A local average in the Ising antiferromagnet in a field on the hyperhoneycomb lattice

The infinite hyperhoneycomb lattice has sites A, B, C and D in each cell (x,y,z). The bonds are A–B, A–B(0,−1,0), A–D(0,0,−1), B–C, C–D, C–D(−1,0,0) and their translates, where a bare letter means cell 0. Each site has a spin + or −, and δᵢⱼ is 1 for equal spins and 0 otherwise, while uᵢ is 1 for + and 0 for −. The Boltzmann weight has a factor (3/5)^δᵢⱼ for each bond and (5/3)^uᵢ for each site. Up to a shift of the energy's zero, that is H = −ΣJσᵢσⱼ − hΣσᵢ with βJ = −0.255 and βh = 0.255. Bound ⟨uᵢ⟩ on site A, averaged over the lattice's symmetries, in any periodic Gibbs state.

Bounds are rounded outwards (lower ones down, upper ones up), and the gaps between them come from the printed numbers.

Averaging over lattice symmetries keeps a state Gibbs. In a Gibbs state any finite set of free sites has Boltzmann probabilities given its boundary (the Dobrushin–Lanford–Ruelle equations), but the boundary's distribution is unknown. So any quantity's average lies between its least and greatest conditional mean, and terms that average to zero by symmetry may be added to it first. The tables give these conditional means, with one boundary state for each distinct row of means, and in each ⟨X⟩ is the wanted average.

Let site 0 = A be free, with the boundary 1 = B, 2 = B(0,−1,0), 3 = D(0,0,−1). Take X = u₀ and Y = (u₁ + u₂ + u₃)/3. By symmetry ⟨X⟩ = ⟨Y⟩.
boundary | odds +:− | X | Y | X − (18/47)(X − Y) | X − (12/29)(X − Y)
+++ | 9:25 | 9/34 | 1 | 0.5463 | 33/58
++− | 1:1 | 1/2 | 2/3 | 0.564 | 33/58
+−− | 25:9 | 25/34 | 1/3 | 0.581 | 33/58
−−− | 625:81 | 625/706 | 0 | 0.5462 | 0.519
X − (18/47)(X − Y) is least at −−−, so ⟨X⟩ ≥ 0.5462. X − (12/29)(X − Y) is greatest at +++, ++− and +−−, so ⟨X⟩ ≤ 33/58.

Let sites 0 = B(0,−1,0) and 1 = A be free, with the boundary 2 = A(0,−1,0), 3 = C(0,−1,0), 4 = B, 5 = D(0,0,−1). Take X = (u₀ + u₁)/2, Y = (u₂ + u₃ + u₄ + u₅)/4, V = (δ₀₅ + δ₁₃)/2 and W = (δ₂₃ + δ₄₅)/2. By symmetry ⟨X⟩ = ⟨Y⟩ and ⟨V⟩ = ⟨W⟩.
boundary | odds ++:+−:−+:−− | X | Y | V | W | X − (26/105)(X − Y) − (1/46)(V − W) | X − (11/41)(X − Y) − (1/181)(V − W)
++++ | 9:25:25:25 | 17/42 | 1 | 17/42 | 1 | 0.565 | 0.56775
+++− | 9:9:25:9 | 1/2 | 3/4 | 17/26 | 1/2 | 0.559 | 0.566
++−+ | 9:9:25:9 | 1/2 | 3/4 | 1/2 | 1/2 | 0.562 | 0.567
++−− | 225:81:625:81 | 289/506 | 1/2 | 389/506 | 1 | 0.55856 | 0.553
+−+− | 25:25:25:9 | 25/42 | 1/2 | 17/42 | 0 | 0.563 | 0.567
+−−+ | 25:25:25:9 | 25/42 | 1/2 | 1/2 | 0 | 0.561 | 0.567
+−−− | 625:225:625:81 | 525/778 | 1/4 | 253/778 | 1/2 | 0.573 | 0.562
−+−+ | 25:25:25:9 | 25/42 | 1/2 | 25/42 | 0 | 0.559 | 0.566
−+−− | 625:225:625:81 | 525/778 | 1/4 | 489/778 | 1/2 | 0.567 | 0.560
−−−− | 15625:5625:5625:729 | 0.7698 | 0 | 0.2302 | 1 | 0.596 | 0.5675
X − (26/105)(X − Y) − (1/46)(V − W) is least at ++−−, so ⟨X⟩ ≥ 0.5585. X − (11/41)(X − Y) − (1/181)(V − W) is greatest at ++++, so ⟨X⟩ ≤ 0.5678.

Let sites 0 = A, 1 = B and 2 = A(0,1,0) be free, with the boundary 3 = B(0,−1,0), 4 = D(0,0,−1), 5 = C, 6 = B(0,1,0), 7 = D(0,1,−1). Take X = (u₀ + u₂)/2, Y = (u₁ + u₃ + u₄ + u₅ + u₆ + u₇)/6, V = u₁ and W = u₅. By symmetry ⟨X⟩ = ⟨Y⟩, ⟨X⟩ = ⟨V⟩ and ⟨X⟩ = ⟨W⟩.
boundary | X | Y | V | W | X − (3/5)(X − V) − (7/60)(X − W) | X − (13/89)(X − Y) − (11/27)(X − V) − (5/84)(X − W)
+++++ | 189/514 | 953/1028 | 289/514 | 1 | 3443/6168 | 0.566304
++++− | 1/2 | 3/4 | 1/2 | 1 | 0.5583 | 0.566
+++−− | 389/642 | 0.575 | 289/642 | 1 | 0.5584 | 0.561
++−++ | 117/370 | 0.797 | 289/370 | 0 | 0.55824 | 0.557
++−+− | 257/578 | 127/204 | 25/34 | 0 | 0.567 | 0.563
++−−− | 0.559 | 0.449 | 0.695 | 0 | 0.575 | 0.565
+−++− | 325/514 | 0.573 | 225/514 | 1 | 0.5585 | 0.566
+−+−− | 25/34 | 0.398 | 225/578 | 1 | 0.559 | 0.561
+−−+− | 525/914 | 0.447 | 625/914 | 0 | 0.573 | 0.566
+−−−− | 0.687 | 0.273 | 625/978 | 0 | 0.578 | 0.566
−−+−− | 0.834 | 0.224 | 0.343 | 1 | 0.559 | 0.555
−−−−− | 0.797 | 0.099 | 0.592 | 0 | 0.581 | 0.564
X − (3/5)(X − V) − (7/60)(X − W) is least at +++++, so ⟨X⟩ ≥ 3443/6168. X − (13/89)(X − Y) − (11/27)(X − V) − (5/84)(X − W) is greatest at +++++, so ⟨X⟩ ≤ 0.5664.

Using every such identity gives a linear program for the boundary states' probabilities. Each row below adds one set of free sites, which replaces any that it contains. Gaps are relative to |⟨uᵢ⟩ − 1/2|, the distance from random states, which is 0.0638 at the last row's midpoint.
region added | unknowns | ⟨uᵢ⟩ ≥ | ⟨uᵢ⟩ ≤ | gap | time
each single site | 6 | 0.546 | 0.569 | 36% | 0.01 s
D(0,0,−1), A | 6 | 0.553 | 0.569 | 25% | 0.01 s
B(0,−1,0), A | 16 | 0.5594 | 0.5673 | 12% | 0.02 s
A, B, A(0,1,0) | 26 | 0.5604 | 0.5663 | 9.2% | 0.03 s
B(0,−1,0), C(0,−1,0), A | 44 | 0.5615 | 0.5653 | 6.0% | 0.07 s
A, B, C, A(0,1,0) | 30 | 0.5615 | 0.5648 | 5.2% | 0.03 s
D(0,0,−1), D(0,1,−1), A, B, A(0,1,0) | 78 | 0.5625 | 0.5647 | 3.4% | 0.1 s
D(−1,0,0), A, B, C, D, A(0,1,0) | 103 | 0.5630 | 0.5644 | 2.2% | 0.2 s
A, B, C, A(0,1,0), B(0,1,0), C(0,1,0), A(0,2,0) | 231 | 0.56345 | 0.56420 | 1.2% | 1 s
A, B, A(0,1,0), B(0,1,0), C(0,1,0), A(0,2,0), B(0,2,0), A(0,3,0) | 639 | 0.56346 | 0.56419 | 1.1% | 9 s

In row 7, the range is [0.3858, 0.7082] from one region and its own symmetries alone, [0.5615, 0.5650] with identities between single sites and [0.5625, 0.5647] with those between pairs. With the weight (3/5)^(δᵢⱼ) changed to w^(δᵢⱼ), row 7 gives [0.5090, 0.5376] at w = 1/4, [0.5311, 0.5436] at w = 2/5, [0.5845, 0.5849] at w = 3/4 and [0.5973, 0.5974] at w = 5/6.